Boundary terms in a cluster bound for the Hubbard model on a chain with triangles and four sites per cell at n = 1

Spin-½ electrons move on an infinite one-dimensional lattice with sites A, B, C and D in each cell. Each cell's bonds, with the far end's cell offset in brackets, are of four types:
  α: A–B
  β: A–C
  γ: A–D, A–D(1)
  δ: B–D, B–D(1)
Coordination numbers are 4 for A and D, 3 for B, and 1 for C.

  H = −Σ_bonds t T_ij + Σ_sites U d_i,

with T_ij = Σ_σ (c†_iσ c_jσ + h.c.), n_i = n_i↑ + n_i↓ and d_i = n_i↑ n_i↓. Here t = 1 and U = 4. There is n = 1 electron per site, and e is the ground-state energy per site.

Take the cluster A0 B0 C0 A1 B1 D1, with sites numbered 1 to 6 in that order. Sites are named by position, so B1 is site B of cell 1. Which equalities between the means of equivalent operators raise its lower bound on e most, starting from equal weights?

Bounds are rounded outwards (lower ones down, upper ones up). Gaps and percentages come from the printed numbers.

Averaging a ground state over the lattice's symmetries keeps its energy and gives equivalent terms equal means. So if a cluster operator h has the same total coefficient, for each type of term, as one cell of H − μ Σ n_i, then 4e − 4μ = ⟨h⟩, which is at least the lowest level λ of h over all sectors of particle number and Sᶻ. Each bound has its own best μ, and a cluster's means refer to a mixture of the lowest states of h with the right density. The cluster has the bonds α 12 45, β 13, γ 16 46, δ 26 56. Equal weights give
  h = −0.5(T_12 + T_45) − (T_13 + T_16 + T_26 + T_46 + T_56) + 2(d_1 + d_2 + d_4 + d_5) + 4(d_3 + d_6) − μ[0.5(n_1 + n_2 + n_4 + n_5) + (n_3 + n_6)],
and e ≥ −0.8876 at μ ≈ 1.84. The largest sector has 400 states. Some of the means that should agree are (uncertified)
  d_1 0.184, d_4 0.073;
  d_2 0.224, d_5 0.073;
  T_12 0.370, T_45 1.372;
  T_16 0.715, T_46 0.694;
  T_26 1.347, T_56 0.694;
  n_1 1.073, n_4 0.882;
  n_2 1.141, n_5 0.882.

Upper bounds come from trial states. Uncorrelated sites, filled at random so as to minimize just the on-site terms, have energy 0. A Hartree–Fock state (local spins up to 0.42, a net spin of 0.03 per site) gives e ≤ −0.5548. Matrix-product states of bond dimension 16, 40 and 100 give e ≤ −0.6568, −0.6683 and −0.6705. A gap is the distance from a lower bound to −0.6705, relative to the energy 0.6705 gained over the uncorrelated sites.

If operators F and G are equivalent in the lattice, a multiple of F − G may be added to h, and the best one forces ⟨F⟩ = ⟨G⟩. We write S_i for the spin at i, X_ij = Σ_σ (c†_iσ c_jσ + h.c.) n_i,−σ, Y_ij = Σ_σ (c†_iσ c_jσ + h.c.)(n_i,−σ − n_j,−σ)² and S_ij = ½ c†_i σ c_j + h.c. (σ being the Pauli matrices). For the five types of operator whose means disagree most, among simple ones on up to three orbitals, imposing just the most violated relation gives
  n_2 T_45 − n_5 T_12, with mean 1.285: e ≥ −0.8665;
  n_1 T_45 − n_4 T_12, with mean 1.185: e ≥ −0.8668;
  n_6 T_45 − n_6 T_12, with mean 1.066: e ≥ −0.8675;
  Y_45 − Y_12, with mean 1.034: e ≥ −0.8661;
  T_45 − T_12, with mean 1.002: e ≥ −0.8669.
Each step below makes such trials and keeps the best, reoptimizing all coefficients. An arrow is a translation, and ~ another symmetry.
step | F | G | their sites | ⟨F⟩, ⟨G⟩ before | both after | lower bound | its rise as a share of the starting gap
1 | Y_45 | Y_12 | A1 B1 → A0 B0 | 1.159, 0.125 | 0.356 | −0.8661 | 10%
2 | Y_46 | Y_16 | A1 D1 ~ A0 D1 | 0.668, 0.379 | 0.468 | −0.8603 | 2.7%
3 | d_1 T_56 | d_4 T_26 | A0 B1 D1 ~ A1 B0 D1 | 0.164, 0.097 | 0.138 | −0.8583 | 0.9%
4 | T_15 | T_24 | A0 B1 ~ B0 A1 | −0.191, −0.330 | −0.220 | −0.8571 | 0.6%
5 | n_4 n_5 | n_1 n_2 | A1 B1 → A0 B0 | 0.999, 0.899 | 0.947 | −0.8549 | 1.0%
6 | n_2 n_4 | n_1 n_5 | B0 A1 ~ A0 B1 | 1.024, 0.919 | 0.968 | −0.8532 | 0.8%
7 | n_4 T_26 | n_1 T_56 | A1 B0 D1 ~ A0 B1 D1 | 1.142, 0.956 | 1.044 | −0.8509 | 1.1%
8 | Y_56 | Y_26 | B1 D1 ~ B0 D1 | 0.786, 0.711 | 0.735 | −0.8476 | 1.5%
9 | S_6·S_12 | S_6·S_45 | D1 A0 B0 ~ D1 A1 B1 | −0.141, −0.200 | −0.166 | −0.8453 | 1.1%
10 | X_54 | X_21 | B1 A1 → B0 A0 | 0.350, 0.297 | 0.318 | −0.8440 | 0.6%
11 | d_1 T_26 | d_4 T_56 | A0 B0 D1 ~ A1 B1 D1 | 0.087, 0.046 | 0.067 | −0.8414 | 1.2%
12 | n_4 T_56 | n_1 T_26 | A1 B1 D1 ~ A0 B0 D1 | 0.935, 0.871 | 0.907 | −0.8390 | 1.1%

At step 11 the largest mismatch, 0.045 between n_6 S_2·S_4 and n_6 S_1·S_5, would have gained 0.0005, against 0.0026 for the one kept. Steps 1, 2, 3, 4, 5, 6, 7, 8, 9, 10, 11 and 12 bring in operators that h did not contain. Rounded to three decimals, the final certificate, at μ = 2.359, adds to h
  0.13(Y_45 − Y_12) + 0.203(Y_46 − Y_16) + 0.811(d_1 T_56 − d_4 T_26) + 0.079(T_15 − T_24) − 0.117(n_4 n_5 − n_1 n_2) − 0.031(n_2 n_4 − n_1 n_5) + 0.533(n_4 T_26 − n_1 T_56) + 0.183(Y_56 − Y_26) + 0.347(S_6·S_12 − S_6·S_45) + 0.238(X_54 − X_21) + 0.665(d_1 T_26 − d_4 T_56) + 0.301(n_4 T_56 − n_1 T_26).
With 0, 1, 2, … electrons the lowest levels are about 0.00, −4.12, −7.87, −10.34, −12.07, −12.792, −12.792, −12.791, −12.48, −10.91, −8.99, −6.15, −2.87. The proved minimum gives e ≥ [−12.7920 + 2.359 × 4]/4 = −0.8390.

Optimizing the weights of H's terms imposes 7 relations and gives −0.8414. Whole families, with P_ij = c†_i↑ c†_i↓ c_j↓ c_j↑ + h.c. and R_kij = c†_k↑ c†_k↓ (c_i↓ c_j↑ + c_j↓ c_i↑) + h.c., add to that:
family | more relations | lower bound | share of that gap closed
+ S_k·S_ij | 14 | −0.8356 | 3.4%
+ n_i n_j | 4 | −0.8372 | 2.5%
+ n_k n_i n_j | 4 | −0.8372 | 2.5%
+ n_i d_j | 10 | −0.8378 | 2.1%
+ n_k T_ij | 14 | −0.8379 | 2.0%
+ R_kij | 14 | −0.8382 | 1.9%
+ X_ij | 10 | −0.8384 | 1.8%
+ n_k S_i·S_j | 14 | −0.8386 | 1.6%
+ d_k T_ij | 14 | −0.8387 | 1.6%
+ d_k S_i·S_j | 14 | −0.8395 | 1.1%
+ Y_ij | 4 | −0.8397 | 1.0%
+ d_i d_j | 4 | −0.8402 | 0.7%
+ S_i·S_j | 4 | −0.8403 | 0.6%
+ T_ij | 1 | −0.8403 | 0.6%
+ the families on up to two orbitals together | 41 | −0.8346 | 4.0%
+ the families on up to three orbitals together | 129 | −0.8332 | 4.8%
The first eight families' largest mismatches at the optimized weights are S_2·S_46 0.095 against S_5·S_16 0.048; n_1 n_2 0.935 against n_4 n_5 0.896; n_1 n_2 n_5 0.869 against n_2 n_4 n_5 0.791; n_1 d_2 0.093 against n_4 d_5 0.071; n_2 T_15 −0.162 against n_5 T_24 −0.326; R_125 −0.041 against R_425 −0.111; X_14 −0.051 against X_41 −0.105; n_1 S_4·S_5 −0.050 against n_4 S_1·S_2 −0.081.
The family P_ij, with four relations, gains next to nothing alone and has no row. The last row took 22 s from a warm start, and the twelve chosen relations reach 89% of its gain over their starting point.

The gap 0.1627 of the best bound splits among the terms of H by the difference of their uncertified means:
term | coefficient per site | mean in the bound | in the best trial state | part of the gap
d_i on A | 1 | 0.1366 | 0.1369 | 0.0003
d_i on B | 1 | 0.1077 | 0.1019 | −0.0058
d_i on C | 1 | 0.1098 | 0.1199 | 0.0101
d_i on D | 1 | 0.1610 | 0.1049 | −0.0561
T_ij on α bonds | −0.25 | 0.5984 | 0.4614 | 0.0343
T_ij on β bonds | −0.25 | 1.2370 | 1.3292 | −0.0231
T_ij on γ bonds | −0.5 | 0.7434 | 0.4770 | 0.1332
T_ij on δ bonds | −0.5 | 1.0352 | 0.8957 | 0.0698

Result: −0.8332 ≤ e ≤ −0.6705, a gap of 24%. The lower bound comes from adding the families on up to three orbitals together, by a separate certificate that is not shown. The best mean-field energy found, −0.5548, is too high by 0.1157 to 0.2784.